12 repelling beads joined by 11 springs into a tree

Classical beads a to l move in three dimensions. Each of the springs ab, bc, bl, cd, de, dg, dh, di, dj, dk, ef has the energy r²/2, and each of the 66 pairs of beads adds 1/r, r being their distance. Springs can cross. Enclose the lowest energy E₀.

Bounds are rounded outwards (lower ones down, upper ones up), the best c down, and energies in other dimensions up. Unless stated otherwise, gaps come from the printed bounds, and shares of the gap are rounded so that they add up.

For any w > 0, 1/r ≥ m(w) − wr²/2 with m = (3/2)w^(1/3), and equality at w = 1/r³. Giving each pair a weight w leaves Σ m(w) plus a quadratic form in the positions, with the matrix Ω = L − L(w), where L is the springs' graph Laplacian and L(w) that of the weights. So Ω ⪰ 0 proves E₀ ≥ Σ m(w).

Equal weights. The degrees are 1, 3, 2, 7, 2, 1, 1, 1, 1, 1, 1, 1, and det(λ − L) = λ(λ − 1)⁵(λ⁶ − 17λ⁵ + 99λ⁴ − 249λ³ + 271λ² − 107λ + 12). Its lowest nonzero root, 0.18553, must cover the eigenvalue 12w of L(w), so w = 0.01546 (rounded down) and E₀ ≥ 24.66.

Paths. There are 11, 26, 14, 13, 2 pairs at graph distances D = 1, 2, 3, 4, 5. Try w = c/D³. By Cauchy–Schwarz a pair's r² is at most D times the sum of r² along a shortest path, so it loads each spring there by c/D², shared equally among such paths. The loads, divided by c, are
cd: 1 + 7/4 + 9/9 + 13/16 + 2/25 = 4.6425
de: 1 + 7/4 + 7/9 + 3/16 + 2/25 = 3.7953
bc: 1 + 3/4 + 8/9 + 13/16 + 2/25 = 3.5314
dg dh di dj dk: 1 + 6/4 + 2/9 + 2/16 = 2.8472
ef: 1 + 1/4 + 6/9 + 1/16 + 2/25 = 2.0592
ab bl: 1 + 2/4 + 1/9 + 6/16 + 1/25 = 2.0261
Loads up to 1 keep Ω ⪰ 0, so c ≈ 0.2154. The unrounded c gives m ≈ 0.8992, 0.4496, 0.2997, 0.2248, 0.1798 and E₀ ≥ 29.05. Testing Ω directly allows c = 0.3224, for 33.23.

Free weights. E is convex in the Gram matrix of the beads, so its minimum in 11 dimensions is easy to find, and its unrounded distances give the best w, here rounded down.
pairs | D | r | w | m | r in 3D
ab bl | 1 | 1.242 | 0.522 | 1.2078 | 1.24
bc | 1 | 1.633 | 0.229 | 0.9177 | 1.64
cd | 1 | 1.975 | 0.129 | 0.7579 | 2.00
de | 1 | 1.768 | 0.18 | 0.8469 | 1.81
dg dh di dj dk | 1 | 1.442 | 0.333 | 1.0397 | 1.44
ef | 1 | 1.243 | 0.52 | 1.2062 | 1.25
ac cl | 2 | 2.658 | 0.0532 | 0.5642 | 2.67
al | 2 | 1.762 | 0.182 | 0.8501 | 1.75
bd | 2 | 3.607 | 0.0213 | 0.4158 | 3.64
ce | 2 | 3.250 | 0.0291 | 0.4614 | 3.82
cg ch ci cj ck | 2 | 2.648 | 0.0538 | 0.5663 | 2.51–2.52
df | 2 | 3.011 | 0.0366 | 0.4980 | 3.06
eg eh ei ej ek | 2 | 2.407 | 0.0716 | 0.6229 | 2.27–2.28
gh gi gj gk hi hj hk ij ik jk | 2 | 2.174 | 0.0973 | 0.6899 | 1.69–2.74
ad dl | 3 | 4.568 | 0.0104 | 0.3274 | 4.61
be | 3 | 4.764 | 0.00924 | 0.3148 | 5.45
bg bh bi bj bk | 3 | 4.118 | 0.0143 | 0.3641 | 3.96–3.98
cf | 3 | 4.377 | 0.0119 | 0.3425 | 5.07
fg fh fi fj fk | 3 | 3.480 | 0.0237 | 0.4309 | 3.33–3.34
ae el | 4 | 5.672 | 0.00548 | 0.2645 | 6.39
ag ah ai aj ak gl hl il jl kl | 4 | 5.025 | 0.00788 | 0.2985 | 4.63–5.13
bf | 4 | 5.792 | 0.00514 | 0.2589 | 6.70
af fl | 5 | 6.651 | 0.00339 | 0.2253 | 7.63
Ω has the diagonal 0.184, 1.62, 1.226, 4.947, 0.893, 0.301, 0.099, 0.099, 0.099, 0.099, 0.099, 0.184, and exact elimination finds only the positive pivots 0.184, 0.379, 0.153, 0.832, 0.588, 0.0006, 0.001, 0.001, 0.001, 0.0008, 0.0004. So E₀ ≥ 37.05. Weights of 14 digits (0.02 s) give 37.07, and with the best of 150 descents in 3D,
37.07 ≤ E₀ ≤ 37.56.

Relative to the upper bound, the gap is 34% with equal weights, 23% with paths, 12% with the best c and 1.3% with free weights. The relaxed optimum spans 7 dimensions (numerically), with Σx² = 52.3, 7.83, 2.36, 2.36, 2.36, 2.36, 1.55 along its principal axes. The trial has Σx² = 63.3, 6.73, 5.20. Of the gap, from unrounded values, 0.1% is the quadratic form Ω, and the tangents lose 99.9%, led by the rows of gh (83.2%), ce (2.6%) and eg (2.1%). The best energies found in 1D (48.32) and in 2D (38.74) obey the same bound.